A lower bound from overlapping impurity models for a ring of 15 sites in the Hubbard model

The 15 sites have one orbital each, and the 15 bonds are 1–2–…–15 and 1–15. The Hamiltonian is H = −t Σ hᵢⱼ + U Σ nᵢ↑nᵢ↓, where hᵢⱼ = Σσ (c†ᵢσ cⱼσ + h.c.) hops along a bond. Here t = 1 and U = 4, so energies are in units of t.

We bound E₀, the lowest energy of this finite lattice model with eight electrons, by writing H as small impurity models plus free electrons.

Bounds are rounded outwards (lower ones down, upper ones up). Gaps and their percentages come from the printed numbers.

The one-electron levels are −2, −1.827 (twice), −1.338 (twice), −0.618 (twice), 0.209 (twice), 1 (twice), 1.618 (twice) and 1.956 (twice), so eight free electrons leave an open shell, with two in the two orbitals at −1.338. The best determinant found, which breaks spin symmetry with |n↑ − n↓| up to 0.50, gives −10.381 and a matrix-product state of bond dimension 320 gives E₀ ≤ −11.627. The difference, 1.246, serves as the correlation energy.

Let P be the spin-summed density matrix of free electrons at a temperature τ. For τ = 1, the best of seven tried for single sites, the chemical potential is −1.45 and the occupations, each rounded from its full value, are 1.27, 1.19 (×2), 0.94 (×2), 0.61 (×2), 0.32 (×2), 0.16 (×2), 0.09 (×2) and 0.06 (×2). In P, site i is tied to just one other orbital, its bath fᵢ ∝ Σ Pᵢⱼcⱼ over j ≠ i. Since 4n↑n↓ = 2(n − 1)² + 2(n − 1), we take from H, for each site, the two-orbital piece 2(nᵢ − 1)² − vΣσ(c†ᵢσfᵢσ + h.c.) + a(nᵢ − 1) + b(Σσ f†ᵢσfᵢσ − 1), with fᵢ normalized. What remains has no interaction, and the lowest energies of all the parts add up to a lower bound, although the fᵢ overlap. A piece's lowest energy is taken over all electron numbers. Below, fᵢ is row i of 100P, rounded and without its smallest entries, for the first of the equivalent sites; v, a and b are tuned; and the slack is the piece's mean in the symmetry-averaged trial state less its bound.

sites | fᵢ ∝ | v | a | b | energy ≥ | slack
1, 2, 3, 4, 5, 6, 7, 8, 9, 10, 11, 12, 13, 14, 15 | 31c₂ + 31c₁₅ + 7c₃ + 7c₁₄ | 0.66 | 2.39 | 0.36 | −1.0371 | 0.051

The 15 pieces add up to at least −15.5565. H's one-body matrix less theirs has eigenvalues e = −3.1873, −3.0550 (twice), −2.8460 (twice), −2.8383 (twice), −2.7889 (twice), −2.7634 (twice), −2.4924 (twice) and −2.2473 (twice), and the remainder is Σ e(n − 1) over those orbitals, plus (U/2)(8 − 15) = −14. With 8 electrons Σ e(n − 1) is at least 16.963, so E₀ ≥ −14 + 16.963 − 15.5565 = −12.5935. The 15 pieces' slacks add up to 0.765, which is 79% of the 0.9665 between this and the upper bound.

With P unrounded, τ sets how far the baths reach. A piece can also be a bond with its baths (orthogonalized to it and each other), any one-body terms and tuned shares of U. Each bound is found and verified in about 0.05 s for sites and 0.1 s for bonds, and gaps are shares of the correlation energy.

τ | neighbours' share of Σ Pᵢⱼ², i ≠ j | E₀ ≥ from 15 sites | gap | E₀ ≥ from 15 bonds | gap
0.1 | 67% | −13.223 | 128% | −12.823 | 96%
0.2 | 71% | −13.156 | 123% | −12.819 | 96%
0.3 | 76% | −13.043 | 114% | −12.791 | 93%
0.5 | 85% | −12.801 | 94% | −12.552 | 74%
0.7 | 91% | −12.634 | 81% | −12.469 | 68%
1 | 95% | −12.569 | 76% | −12.426 | 64%
2 | 99% | −12.584 | 77% | −12.418 | 63%

At τ = 2, the 15 connected triples with their baths (up to six orbitals, 2.5 s) give E₀ ≥ −12.085, a gap of 37%. Without baths, the bounds and gaps are −13.986 (189%) for sites, −13.986 (189%) for bonds, −12.648 (82%) for triples and −12.419 (64%) for connected sets of four. At best, −12.085 ≤ E₀ ≤ −11.627. At other U, the best of those temperatures give:

U | best determinant | E₀ ≤ | τ | E₀ ≥ from sites | gap | τ | E₀ ≥ from bonds | gap
0.5 | −13.4848 | −13.5190 | 1 | −13.7282 | 612% | 1 | −13.6937 | 511%
1 | −12.984 | −13.116 | 1 | −13.471 | 269% | 0.7 | −13.410 | 223%
2 | −11.984 | −12.471 | 1 | −13.021 | 113% | 1 | −12.958 | 100%
8 | −9.357 | −10.818 | 2 | −12.244 | 98% | 2 | −11.904 | 74%